The order of the low levels of Be₂⁶⁺ at R = 0.25 bohr

Two electrons move in the continuum around fixed nuclei: Be(1) and Be(2) are a distance R apart, where R = 0.25. In atomic units Ĥ = h₁ + h₂ + 1/r₁₂, with h = −∇²/2 − 4/r_Be(1) − 4/r_Be(2). Energies omit the nuclear repulsion, 16/0.25 = 64. The point group is D∞h, of whose rotations about the z axis only multiples of 45° are used to sort the states. Levels are numbered 1¹Σg⁺, 2¹Σg⁺, … in each sector. How much of their order can be proved?

Bounds are rounded outwards (lower ones down, upper ones up). Gaps come from the printed numbers.

The states of h below −1.7 are counted by the eigenvalues above 1 of its Birman–Schwinger kernel. Expanding that in 1300 Sturmians, with a bound on the rest, shows that eigenvalue number 31 is at most 0.891, so there are only 30: 6×σg + 4×σu + 4×πu + 2×πg + 2×δg + δu + φu. Gaussian orbitals |i⟩ approximate those, and 2×σu + 2×πu + 3×σg + δg + πg more allow for correlation. Bounds on their residuals prove h ≥ Σ eᵢ|i⟩⟨i| − 1.7(1 − P), where P projects on all 43. These are the main ones used below, with their radius about the centre of charge and their e:

orbital | √⟨r²⟩ | e
1σg | 0.292 | −23.231
1σu | 0.603 | −9.038
1πu | 0.726 | −7.586
2σg | 0.954 | −6.768
2σu | 1.6 | −3.830
3σg | 1.4 | −3.603
1πg | 1.4 | −3.577
1δg | 1.4 | −3.513
2πu | 1.7 | −3.434
4σg | 2.0 | −3.176

Without repulsion a configuration has its bare energy, the sum of its e. A state with an electron outside P is only known to lie above −23.231 − 1.7 = −24.931, a ceiling on every bound from these orbitals. Bazley's projection restores part of the repulsion: by Cauchy–Schwarz, 1/r₁₂ is at least the operator that is (Q r₁₂ Q)⁻¹ on a set Q of configurations and 0 elsewhere, so that replacement lowers every level. Here Q holds all 1849 products, and the true Ĥ in the same space gives upper bounds (18 s). Each gap is relative to the level's distance below the one-electron ion at −23.228.

level | leading configuration (uncertified) | its bare energy | lower | upper | gap
1¹Σg⁺ | (1σg)² over 99% | −23.231 − 23.231 = −46.462 | −43.208 | −43.005 | 1.0%
1³Σu⁺ | 1σg 1σu 99% | −23.231 − 9.038 = −32.269 | −30.532 | −30.506 | 0.36%
1¹Σu⁺ | 1σg 1σu 97% | −23.231 − 9.038 = −32.269 | −30.077 | −29.957 | 1.8%
1³Πu | 1σg 1πu 99% | −23.231 − 7.586 = −30.817 | −29.290 | −29.270 | 0.33%
1¹Πu | 1σg 1πu 97% | −23.231 − 7.586 = −30.817 | −29.078 | −29.016 | 1.1%
1³Σg⁺ | 1σg 2σg 99% | −23.231 − 6.768 = −29.999 | −28.798 | −28.786 | 0.22%
2¹Σg⁺ | 1σg 2σg 97% | −23.231 − 6.768 = −29.999 | −28.610 | −28.561 | 0.92%
2³Σu⁺ | 1σg 2σu 96% | −23.231 − 3.830 = −27.061 | −26.253 | −26.234 | 0.63%
2¹Σu⁺ | 1σg 2σu 92% | −23.231 − 3.830 = −27.061 | −26.167 | −26.118 | 1.7%
2³Σg⁺ | 1σg 3σg 97% | −23.231 − 3.603 = −26.834 | −26.008 | −25.975 | 1.2%
3¹Σg⁺ | 1σg 3σg 96% | −23.231 − 3.603 = −26.834 | −26.004 | −25.968 | 1.3%
1³Πg | 1σg 1πg 97% | −23.231 − 3.577 = −26.808 | −25.990 | −25.959 | 1.1%
1¹Πg | 1σg 1πg 96% | −23.231 − 3.577 = −26.808 | −25.986 | −25.953 | 1.2%
1³Δg | 1σg 1δg 97% | −23.231 − 3.513 = −26.744 | −25.945 | −25.917 | 1.0%
1¹Δg | 1σg 1δg 97% | −23.231 − 3.513 = −26.744 | −25.942 | −25.913 | 1.1%
2³Πu | 1σg 2πu 96% | −23.231 − 3.434 = −26.665 | −25.932 | −25.916 | 0.60%
2¹Πu | 1σg 2πu 93% | −23.231 − 3.434 = −26.665 | −25.880 | −25.848 | 1.2%
3³Σg⁺ | 1σg 4σg 96% | −23.231 − 3.176 = −26.407 | −25.780 | −25.767 | 0.51%
4¹Σg⁺ | 1σg 4σg 94% | −23.231 − 3.176 = −26.407 | −25.730 | −25.701 | 1.2%

The same calculation puts every other level at −24.931 or above, so exactly 6·1 + 4·2 + 5·3 + 4·6 = 53 states lie lower, counting each level's spin and spatial degeneracy. The proved order is 1¹Σg⁺ < 1³Σu⁺ < 1¹Σu⁺ < 1³Πu < 1¹Πu < 1³Σg⁺ < 2¹Σg⁺ < 2³Σu⁺ < 2¹Σu⁺ < {2³Σg⁺, 3¹Σg⁺, 1³Πg, 1¹Πg} < {1³Δg, 1¹Δg, 2³Πu} < 2¹Πu < 3³Σg⁺ < 4¹Σg⁺, with overlapping enclosures in braces.

Separate Temple–Lehmann bounds with correlated Gaussians narrow 1¹Σg⁺ to [−43.01321956, −43.01321281], 1³Σu⁺ to [−30.5081702, −30.5081362] and 1¹Σu⁺ to [−29.9647410, −29.9646792].

Where one configuration makes up at least half of both a triplet and a singlet of the same symmetry, the best of these enclosures test Hund's rule. The means are those of the pure configuration in each spin:

configuration | levels | ⟨r₁₂⟩ | ⟨1/r₁₂⟩ | singlet − triplet | lower level
1σg 1σu | 1³Σu⁺, 1¹Σu⁺ | 0.660, 0.557 | 1.81, 2.50 | [0.5433952, 0.5434910] | triplet
1σg 1πu | 1³Πu, 1¹Πu | 0.748, 0.686 | 1.60, 1.93 | [0.192, 0.274] | triplet
1σg 2σg | 1³Σg⁺, 2¹Σg⁺ | 0.936, 0.920 | 1.25, 1.52 | [0.176, 0.237] | triplet
1σg 2σu | 2³Σu⁺, 2¹Σu⁺ | 1.48, 1.47 | 0.857, 0.988 | [0.067, 0.135] | triplet
1σg 3σg | 2³Σg⁺, 3¹Σg⁺ | 1.32, 1.31 | 0.900, 0.913 | [−0.029, 0.040] | undecided
1σg 1πg | 1³Πg, 1¹Πg | 1.33, 1.33 | 0.889, 0.901 | [−0.027, 0.037] | undecided
1σg 1δg | 1³Δg, 1¹Δg | 1.36, 1.36 | 0.865, 0.874 | [−0.025, 0.032] | undecided
1σg 2πu | 2³Πu, 2¹Πu | 1.65, 1.64 | 0.776, 0.859 | [0.036, 0.084] | triplet
1σg 4σg | 3³Σg⁺, 4¹Σg⁺ | 1.91, 1.91 | 0.659, 0.734 | [0.037, 0.079] | triplet